Lower bounds from spin-reflection positivity for a Möbius ladder with 7 rungs in the attractive Hubbard model

The 14 sites have one orbital each, and the 21 bonds are 1–2–…–14, 1–8, 1–14, 2–9, 3–10, 4–11, 5–12, 6–13 and 7–14. The Hamiltonian is H = −t Σ hᵢⱼ + U Σ nᵢ↑nᵢ↓, where hᵢⱼ = Σσ (c†ᵢσ cⱼσ + h.c.) hops along a bond. Here t = 1 and U = −3, so energies are in units of t.

E(N) is the lowest energy of this finite lattice model with N electrons. We certify E(6) and its even neighbours.

Bounds are rounded outwards (lower ones down, upper ones up), unless marked ≈. Differences and percentages come from the printed numbers.

Every multiplet of 6 electrons has a state with three of each spin. Its amplitudes form a 364×364 matrix W, indexed by the up and down occupations a and b. H acts as L(W) = TW + WT + D∘W, where T is the one-body operator for three spinless fermions, ∘ multiplies entries and D(a, b) = −3a·b. So D is minus a Gram matrix.

Replacing a Hermitian W by |W| can't raise that term and changes no other, so some lowest state has W₀ ⪰ 0 (Lieb). If W ≻ 0 and L(W) ⪰ eW, then E(6) tr(W₀W) = tr(W₀L(W)) ≥ e tr(W₀W). This matrix form of Barta's bound needs only 364×364 factorizations for 132,496 amplitudes. The one-electron levels are ±3, ±2.247 (twice), ±0.802 (twice) and ±0.555 (twice). W = 1 has L(W) = 2T − 9, so the lowest three give e ≈ 2×(−7.494) − 9 = −23.988. The best determinant found gives −16.91648 and a converged Lanczos vector −17.84995. Errors below are measured from the latter, as shares of the correlation energy between the two, 0.93347.

The matrix exp(−βT) is a number-projected BCS state, and multiplying its entries by exp(−gD), a Gutzwiller factor, keeps it positive. With tr W² = 1 and δ = 10⁻⁷ added to the diagonal, the largest e and the Rayleigh quotient bracket E(6) (a dash is below −100):

β | g = 0 | g = 0.05 | g = 0.1 | g = 0.2 | g = 0.3
0.3 | [−19.9, −15.2] | [−20.2, −14.7] | [−20.5, −14.2] | [−21.1, −13.2] | [−21.7, −12.2]
0.5 | [−31, −16.5] | [−19.0, −16.3] | [−19.4, −15.9] | [−20.0, −14.9] | [−20.6, −13.8]
0.7 | [−89, −17.05] | [−25.6, −17.07] | [−18.62, −16.91] | [−19.3, −16.1] | [−19.9, −15.0]
1.5 | [–, −17.18] | [−49, −17.52] | [−25.7, −17.72] | [−18.53, −17.63] | [−18.78, −16.90]
3 | [–, −16.95] | [−63, −17.32] | [−41, −17.58] | [−29, −17.69] | [−25.2, −17.20]
10 | [–, −16.91] | [–, −17.29] | [–, −17.55] | [–, −17.67] | [–, −17.20]

The best lower bound here, at β = 1.5 and g = 0.2, errs by 73%, and the best upper bound, at β = 1.5 and g = 0.1, by 14%. The latter state's own lower bound is worse than that of W = 1. Lanczos vectors grown from W = 1 needn't be positive, so δ is tuned for their lower bounds.

steps | least eigenvalue of W | δ | E(6) ≥ | error | E(6) ≤ | error
4 | −0.04 | 0.1 | −20.26 | 258% | −16.204 | 176%
8 | −0.006 | 0.1 | −19.39 | 165% | −17.727 | 13%
12 | −4×10⁻⁴ | 0.003 | −18.51 | 71% | −17.8484 | 0.17%
16 | 3×10⁻⁵ | 3×10⁻⁴ | −17.97 | 13% | −17.84992 | 0.0032%

After 52 Lanczos steps, W's eigenvalues begin 0.885, 0.168, 0.168, 0.151 and 0.151. With δ = 10⁻⁷ it proves −17.84997 ≤ E(6) ≤ −17.84995, in 0.5 s. Other sectors go the same way.

N | size of W | free electrons | E(N) ≥ | E(N) ≤ | E(N) − E(N − 2)
2 | 14 | −6.000 | −6.4761 | −6.4760 | –
4 | 91 | −10.494 | −12.2685 | −12.2684 | [−5.7925, −5.7923]
6 | 364 | −14.988 | −17.8500 | −17.8499 | [−5.5816, −5.5814]
8 | 1001 | −16.592 | −21.8988 | −21.8987 | [−4.0489, −4.0487]

So at N = 6 the next pair costs 1.5325 to 1.5329 more than the last, against 2.890 for free electrons.